Particular solutions in a notched pentagon

The vertices are A(0, 0), B(1, 0), C(5, 2), D(2, 2) and E(0, 3), anticlockwise. Enclose the lowest eigenvalues of the continuum −∇² with hard walls.

Bounds are rounded outwards (lower ones down, upper ones up), and the relative error ε is rounded up.

In polar coordinates about a corner, with θ = 0 on the next side and continuous across the polygon, write [ν] = J_ν(1.93r) sin νθ. If ν is a multiple of 180°/angle, this vanishes on both adjacent sides. The sum u of the terms below solves −∇²u = 1.93²u exactly, and is fitted to be small on the walls. Every fit starts from an accurate finite-element estimate of the level.

corner | angle | terms | r, θ at (1.2, 1.2) | value there
A | 90° | −1.41[2] − 1.14[4] | 1.697, 45.0° | −0.676
B | 153.43° | 1.14[1.173] + 0.51[2.346] − 0.94[3.519] + 1.51[4.693] | 1.217, 54.0° | 0.675
C | 26.57° | 0.64[6.776] | 3.883, 11.9° | 0.193
D | 206.57° | 0.63[0.871] + 0.41[1.743] − 0.61[2.614] − 0.75[3.486] + 0.34[4.357] + 0.65[5.228] | 1.131, 71.6° | 0.535
E | 63.43° | 0.56[2.838] − 1.61[5.675] | 2.163, 33.7° | 0.270

side | u at its midpoint, corner by corner | proved bound on its size along the side
AB | 0.0499 + 0.2893 − 0.3304 = 0.0088 | 0.012
BC | −0.1550 − 0.1807 + 0.3339 = −0.0018 | 0.020
CD | 0.255 + 0.212 − 0.441 = 0.026 | 0.039
DE | 0.4737 − 0.3219 − 0.1551 = −0.0033 | 0.018
EA | 0.3127 + 0.0910 − 0.3976 = 0.0061 | 0.012

On the disc of radius 0.95 about (1.2, 1.2), the angular mean of u is 0.997 J₀(1.93r), whose square integrates to 0.997²π×0.95²(J₀² + J₁²), with J₀ = 0.320 and J₁ = 0.582 at the rim. So ‖u‖ ≥ 1.11. Then ε = (wall maximum)√area/‖u‖ ≤ 0.039√7/1.11 ≤ 0.093, and Moler–Payne puts a level between 1.93²/(1 ± ε), in [3.40, 4.11]. It is λ₁, since finite elements prove λ₂ ≥ 7.64. Longer sums, with the wavenumber refitted, give:

terms | relative error ε | lower | upper | time
16 | 0.031 | 3.60 | 3.84 | 0.2 s
24 | 0.0021 | 3.705 | 3.722 | 0.3 s
32 | 0.00051 | 3.7118 | 3.7156 | 0.4 s
40 | 2.7×10⁻⁵ | 3.71360 | 3.71381 | 0.4 s
48 | 7.9×10⁻⁶ | 3.713674 | 3.713734 | 0.5 s

With one corner left out and all 32 terms placed at the others, ε is 0.11 without D (ν = 0.871), 0.027 without B (ν = 1.173), 0.00084 without E (ν = 2.838), 0.00041 without A (ν = 2) and 0.00041 without C (ν = 6.776).

Higher levels are enclosed in the same way, and numbered by finite-element bounds on their neighbours.

level | the one before ≤ | the next ≥ | ε, 48 terms | enclosure
2 | 3.72 | 9.26 | 1.4×10⁻⁵ | 7.70475 to 7.70498
3 | 7.71 | 11.8 | 1.7×10⁻⁵ | 9.34887 to 9.34919
4 | 9.35 | 15.9 | 2.2×10⁻⁵ | 12.05360 to 12.05414